A sum of squares for the extended Hubbard model on a square

The operator cᵢσ removes an electron of spin σ, with nᵢσ = c†ᵢσcᵢσ and nᵢ = nᵢ↑ + nᵢ↓. Summing over both spins, over all sites and over the bonds 1–2, 1–4, 2–3, 3–4, H = −Σ t(c†ᵢσcⱼσ + h.c.) + Σ U nᵢ↑nᵢ↓ + Σ V nᵢnⱼ. There are N particles. Enclose the lowest eigenvalue E₀ for
  (a) t = 1; U = −2; V = 1; N = 2
  (b) t = 3; U = 3; V = 2; N = 4

Bounds are rounded outwards (lower ones down, upper ones up). Unless stated otherwise, percentages come from the rounded numbers as printed.

(a) The aim is to write the energy as a constant plus squares A†A, whose means cannot be negative. H is unchanged by complex conjugation, ↑ ↔ ↓ and the site permutations (1 2 3 4) and (1 3). Average the ground state over the group that these generate, and write ≃ between operators that then have equal means. Then H ≃ −16c†₁↑c₂↑ − 8n₁↑n₁↓ + 8n₁↑n₂↑ + 8n₁↑n₂↓. Take
  A₁ = 1 + 5n₁↓ + n₂↑ − 4n₃↑ − 2n₄↑ + 15n₄↓ − 15c†₄↓c₁↓ − 6n₁↑n₁↓ + 8n₁↑n₄↓ − 4n₁↓n₂↑ − 3n₂↑n₂↓ + 3n₃↑n₃↓ + 3n₃↑n₄↓ − 6n₄↑n₄↓
    A₁†A₁ = 1 + 260n₁↓ + 3n₂↑ + 8n₃↑ + 255n₄↓ − 36n₁↑n₁↓ + 320n₁↑n₄↓ − 30n₁↓n₂↑ − 40n₁↓n₃↑ − 20n₁↓n₄↑ − 75n₁↓n₄↓ − 3n₂↑n₂↓ − 8n₂↑n₃↑ − 4n₂↑n₄↑ + 30n₂↑n₄↓ − 9n₃↑n₃↓ + 16n₃↑n₄↑ − 39n₃↑n₄↓ − 192n₄↑n₄↓ + 36n₁↑n₁↓n₂↑ + 48n₁↑n₁↓n₃↑ + 24n₁↑n₁↓n₄↑ − 196n₁↑n₁↓n₄↓ + 16n₁↑n₂↑n₄↓ − 16n₁↑n₃↑n₄↓ − 128n₁↑n₄↑n₄↓ − 6n₁↓n₂↑n₂↓ + 32n₁↓n₂↑n₃↑ + 16n₁↓n₂↑n₄↑ − 120n₁↓n₂↑n₄↓ + 30n₁↓n₃↑n₃↓ + 30n₁↓n₃↑n₄↓ − 60n₁↓n₄↑n₄↓ + 24n₂↑n₂↓n₃↑ + 12n₂↑n₂↓n₄↑ − 90n₂↑n₂↓n₄↓ + 6n₂↑n₃↑n₃↓ + 6n₂↑n₃↑n₄↓ − 12n₂↑n₄↑n₄↓ − 12n₃↑n₃↓n₄↑ + 108n₃↑n₃↓n₄↓ + 36n₁↑n₁↓n₂↑n₂↓ − 64n₁↑n₁↓n₂↑n₄↓ − 36n₁↑n₁↓n₃↑n₃↓ − 36n₁↑n₁↓n₃↑n₄↓ + 72n₁↑n₁↓n₄↑n₄↓ − 48n₁↑n₂↑n₂↓n₄↓ + 48n₁↑n₃↑n₃↓n₄↓ − 24n₁↓n₂↑n₃↑n₃↓ − 24n₁↓n₂↑n₃↑n₄↓ + 48n₁↓n₂↑n₄↑n₄↓ − 18n₂↑n₂↓n₃↑n₃↓ − 18n₂↑n₂↓n₃↑n₄↓ + 36n₂↑n₂↓n₄↑n₄↓ − 36n₃↑n₃↓n₄↑n₄↓ − (240c†₁↓c₄↓ + 120n₁↑c†₁↓c₄↓ + 15n₂↑c†₁↓c₄↓ − 15n₃↑c†₁↓c₄↓ − 120n₄↑c†₁↓c₄↓ − 45n₂↑n₂↓c†₁↓c₄↓ + 45n₃↑n₃↓c†₁↓c₄↓ + h.c.) ≃ 1 + 526n₁↑ − 480c†₁↑c₂↑ − 240n₁↑n₁↓ − 67n₁↑n₂↑ + 231n₁↑n₂↓ − 4n₁↑n₃↑ − 10n₁↑n₃↓ − 204n₁↑n₁↓n₂↑ − 12n₁↑n₁↓n₃↑ − 36n₁↑n₂↑n₃↓ + 54n₁↑n₁↓n₂↑n₂↓ − 30n₁↑n₁↓n₂↑n₃↓ − 64n₁↑n₁↓n₂↑n₄↓ − 24n₁↑n₂↑n₃↓n₄↓
  A₂ = n₁↑n₄↑ − n₁↓n₄↓
    A₂² = n₁↑n₄↑ + n₁↓n₄↓ − 2n₁↑n₁↓n₄↑n₄↓ ≃ 2n₁↑n₂↑ − 2n₁↑n₁↓n₂↑n₂↓
  (Σn − 2) ≃ −2 + 8n₁↑, whose mean is 0
Let W = A₁†A₁ + 27A₂² − 66(Σn − 2), and compare it with the energy term by term:
operator | coefficient in W | in 30H
c†₁↑c₂↑ | −480 | −480
n₁↑n₁↓ | −240 | −240
n₁↑n₂↑ | −67 + 27·2 = −13 | 240
n₁↑n₂↓ | 231 | 240
n₁↑ | 526 − 66·8 = −2 | 0
n₁↑n₃↓ | −10 | 0
n₁↑n₁↓n₂↑ | −204 | 0
n₁↑n₁↓n₃↑ | −12 | 0
n₁↑n₂↑n₃↓ | −36 | 0
n₁↑n₃↑ | −4 | 0
n₁↑n₁↓n₂↑n₂↓ | 54 + 27·(−2) = 0 | 0
n₁↑n₁↓n₂↑n₃↓ | −30 | 0
n₁↑n₁↓n₂↑n₄↓ | −64 | 0
n₁↑n₂↑n₃↓n₄↓ | −24 | 0
1 | 1 − 66·(−2) = 133 | 0
So 30H ≃ W − 133 + 2n₁↑ + 253n₁↑n₂↑ + 9n₁↑n₂↓ + 4n₁↑n₃↑ + 10n₁↑n₃↓ + 204n₁↑n₁↓n₂↑ + 12n₁↑n₁↓n₃↑ + 36n₁↑n₂↑n₃↓ + 30n₁↑n₁↓n₂↑n₃↓ + 64n₁↑n₁↓n₂↑n₄↓ + 24n₁↑n₂↑n₃↓n₄↓. As ⟨W⟩ ≥ 0 and products of n's have means in [0, 1] and the other terms in [−½, ½], E₀ ≥ −133/30 ≥ −4.4334.

For an upper bound, fill the orbital (1, 1, 1, 1) with both spins. Then γᵢⱼ = ⟨c†ᵢcⱼ⟩ for one spin is the sum of vᵢvⱼ/|v|² over the orbitals v, so γ₁₁ = γ₂₂ = γ₃₃ = γ₄₄ = γ₁₂ = γ₁₄ = γ₂₃ = γ₃₄ = 1/4. By Wick's theorem, ⟨nᵢnⱼ⟩ = γᵢᵢγⱼⱼ − γᵢⱼ², without the last term for opposite spins, so ⟨n₁↑n₁↓⟩ = ⟨n₂↑n₂↓⟩ = ⟨n₃↑n₃↓⟩ = ⟨n₄↑n₄↓⟩ = ⟨n₁↑n₂↓⟩ = ⟨n₁↓n₂↑⟩ = ⟨n₁↑n₄↓⟩ = ⟨n₁↓n₄↑⟩ = ⟨n₂↑n₃↓⟩ = ⟨n₂↓n₃↑⟩ = ⟨n₃↑n₄↓⟩ = ⟨n₃↓n₄↑⟩ = 1/16, ⟨n₁↑n₂↑⟩ = ⟨n₁↓n₂↓⟩ = ⟨n₁↑n₄↑⟩ = ⟨n₁↓n₄↓⟩ = ⟨n₂↑n₃↑⟩ = ⟨n₂↓n₃↓⟩ = ⟨n₃↑n₄↑⟩ = ⟨n₃↓n₄↓⟩ = 0. This gives −16·(1/4) = −4 from the hopping and 0 from the interaction. So ⟨H⟩ = −4.

Hence −4.4334 ≤ E₀ ≤ −4, a gap of 11% of the energy that the trial state gains by hopping (4). Numerically (uncertified) E₀ ≈ −4.3132, so the upper bound has 72% of the slack. Of the unrounded lower bound's slack in the ground state, in shares rounded to add up, the squares in turn hold 65%, 0%, and the leftover terms 35%.

(b) Average as before. Then H ≃ −48c†₁↑c₂↑ + 12n₁↑n₁↓ + 16n₁↑n₂↑ + 16n₁↑n₂↓. Take
  A₁ = 6c₁↑ − 7c₂↑ + 5c₃↑ − 7c₄↑ + 2n₂↓c₂↑ + 5n₃↓c₂↑
    A₁†A₁ = 36n₁↑ + 49n₂↑ + 25n₃↑ + 49n₄↑ − 24n₂↑n₂↓ − 45n₂↑n₃↓ + 20n₂↑n₂↓n₃↓ − (42c†₁↑c₂↑ − 30c†₁↑c₃↑ + 42c†₁↑c₄↑ + 35c†₂↑c₃↑ − 49c†₂↑c₄↑ + 35c†₃↑c₄↑ − 12n₂↓c†₁↑c₂↑ − 10n₂↓c†₂↑c₃↑ + 14n₂↓c†₂↑c₄↑ − 30n₃↓c†₁↑c₂↑ − 25n₃↓c†₂↑c₃↑ + 35n₃↓c†₂↑c₄↑ + h.c.) ≃ 159n₁↑ − 308c†₁↑c₂↑ + 158c†₁↑c₃↑ − 24n₁↑n₁↓ − 45n₁↑n₂↓ + 94n₁↑c†₁↓c₂↓ − 28n₁↑c†₁↓c₃↓ + 60n₁↑c†₂↓c₃↓ − 70n₂↑c†₁↓c₃↓ + 20n₁↑n₁↓n₂↑
  A₂ = 5c†₁↑ + 6c†₂↑ + 6c†₃↑ + 19c†₄↑ − 11n₁↑c†₄↑ − 6n₁↓c†₄↑ − 2n₄↓c†₄↑
    A₂†A₂ = 458 − 322n₁↑ − 192n₁↓ − 36n₂↑ − 36n₃↑ − 361n₄↑ − 72n₄↓ + 132n₁↑n₁↓ + 297n₁↑n₄↑ + 44n₁↑n₄↓ + 192n₁↓n₄↑ + 24n₁↓n₄↓ + 72n₄↑n₄↓ − 132n₁↑n₁↓n₄↑ − 44n₁↑n₄↑n₄↓ − 24n₁↓n₄↑n₄↓ − (30c†₁↑c₂↑ + 30c†₁↑c₃↑ + 40c†₁↑c₄↑ + 36c†₂↑c₃↑ + 114c†₂↑c₄↑ + 114c†₃↑c₄↑ − 66n₁↑c†₂↑c₄↑ − 66n₁↑c†₃↑c₄↑ − 30n₁↓c†₁↑c₄↑ − 36n₁↓c†₂↑c₄↑ − 36n₁↓c†₃↑c₄↑ − 10n₄↓c†₁↑c₄↑ − 12n₄↓c†₂↑c₄↑ − 12n₄↓c†₃↑c₄↑ + h.c.) ≃ 458 − 1019n₁↑ − 440c†₁↑c₂↑ − 288c†₁↑c₃↑ + 204n₁↑n₁↓ + 321n₁↑n₂↑ + 236n₁↑n₂↓ + 104n₁↑c†₁↓c₂↓ + 24n₁↑c†₁↓c₃↓ + 132n₁↑c†₂↑c₃↑ + 72n₁↑c†₂↓c₃↓ + 132n₂↑c†₁↑c₃↑ + 72n₂↑c†₁↓c₃↓ − 200n₁↑n₁↓n₂↑
  A₃ = 1 − 3c†₃↓c₂↓ − 2c†₃↓c₄↓ + n₃↑n₃↓ + 2n₃↓n₄↑ + 2n₃↓n₄↓
    A₃†A₃ = 1 + 9n₂↓ + 4n₄↓ − 9n₂↓n₃↓ + 3n₃↑n₃↓ + 8n₃↓n₄↑ + 4n₃↓n₄↓ + 4n₃↑n₃↓n₄↑ + 4n₃↑n₃↓n₄↓ + 8n₃↓n₄↑n₄↓ − (3c†₂↓c₃↓ − 6c†₂↓c₄↓ + 2c†₃↓c₄↓ + 3n₃↑c†₂↓c₃↓ + 2n₃↑c†₃↓c₄↓ + 6n₃↓c†₂↓c₄↓ + 6n₄↑c†₂↓c₃↓ + 4n₄↑c†₃↓c₄↓ + 6n₄↓c†₂↓c₃↓ + h.c.) ≃ 1 + 13n₁↑ − 10c†₁↑c₂↑ + 12c†₁↑c₃↑ + 3n₁↑n₁↓ − 5n₁↑n₂↑ + 8n₁↑n₂↓ − 18n₁↑c†₁↓c₂↓ − 12n₁↑c†₂↑c₃↑ − 12n₁↑c†₂↓c₃↓ − 12n₂↑c†₁↑c₃↑ + 16n₁↑n₁↓n₂↑
  (Σn − 4) ≃ −4 + 8n₁↑, whose mean is 0
Let W = A₁†A₁ + A₂†A₂ + 11A₃†A₃ + 90(Σn − 4):
operator | in W | in 18H
c†₁↑c₂↑ | −308 − 440 + 11·(−10) = −858 | −864
n₁↑n₁↓ | −24 + 204 + 11·3 = 213 | 216
n₁↑n₂↑ | 321 + 11·(−5) = 266 | 288
n₁↑n₂↓ | −45 + 236 + 11·8 = 279 | 288
n₁↑ | 159 − 1019 + 11·13 + 90·8 = 3 | 0
c†₁↑c₃↑ | 158 − 288 + 11·12 = 2 | 0
n₁↑c†₁↓c₂↓ | 94 + 104 + 11·(−18) = 0 | 0
n₁↑c†₂↓c₃↓ | 60 + 72 + 11·(−12) = 0 | 0
n₁↑c†₁↓c₃↓ | −28 + 24 = −4 | 0
n₂↑c†₁↓c₃↓ | −70 + 72 = 2 | 0
n₁↑n₁↓n₂↑ | 20 − 200 + 11·16 = −4 | 0
n₂↑c†₁↑c₃↑ | 132 + 11·(−12) = 0 | 0
n₁↑c†₂↑c₃↑ | 132 + 11·(−12) = 0 | 0
1 | 458 + 11 + 90·(−4) = 109 | 0
So 18H ≃ W − 109 − 3n₁↑ − 6c†₁↑c₂↑ − 2c†₁↑c₃↑ + 3n₁↑n₁↓ + 22n₁↑n₂↑ + 9n₁↑n₂↓ + 4n₁↑c†₁↓c₃↓ − 2n₂↑c†₁↓c₃↓ + 4n₁↑n₁↓n₂↑. Thus E₀ ≥ (−109 − 3 − 3 − 1 − 2 − 1)/18 = −119/18 ≥ −6.6112.

For an upper bound, fill the orthogonal orbitals (−1, 0, 1, 0) and (4, 3, 4, 3) with both spins. Then γ₁₁ = γ₃₃ = 41/50, γ₂₂ = γ₄₄ = 9/50, γ₁₂ = γ₁₄ = γ₂₃ = γ₃₄ = 6/25. By Wick's theorem, ⟨n₁↑n₁↓⟩ = ⟨n₃↑n₃↓⟩ = 1681/2500, ⟨n₂↑n₂↓⟩ = ⟨n₄↑n₄↓⟩ = 81/2500, ⟨n₁↑n₂↑⟩ = ⟨n₁↓n₂↓⟩ = ⟨n₁↑n₄↑⟩ = ⟨n₁↓n₄↓⟩ = ⟨n₂↑n₃↑⟩ = ⟨n₂↓n₃↓⟩ = ⟨n₃↑n₄↑⟩ = ⟨n₃↓n₄↓⟩ = 9/100, ⟨n₁↑n₂↓⟩ = ⟨n₁↓n₂↑⟩ = ⟨n₁↑n₄↓⟩ = ⟨n₁↓n₄↑⟩ = ⟨n₂↑n₃↓⟩ = ⟨n₂↓n₃↑⟩ = ⟨n₃↑n₄↓⟩ = ⟨n₃↓n₄↑⟩ = 369/2500. This gives −48·(6/25) = −288/25 from the hopping and 6·(1681/2500) + 6·(81/2500) + 16·(9/100) + 16·(369/2500) = 5019/625 from the interaction. So ⟨H⟩ = −3.4896.

Hence −6.6112 ≤ E₀ ≤ −3.4896, a gap of 27% of the energy that the trial state gains by hopping (11.52). Numerically E₀ ≈ −3.6226, so the lower bound has 96% of the slack. The squares hold 13%, 18%, 48%, and the leftover terms 21%.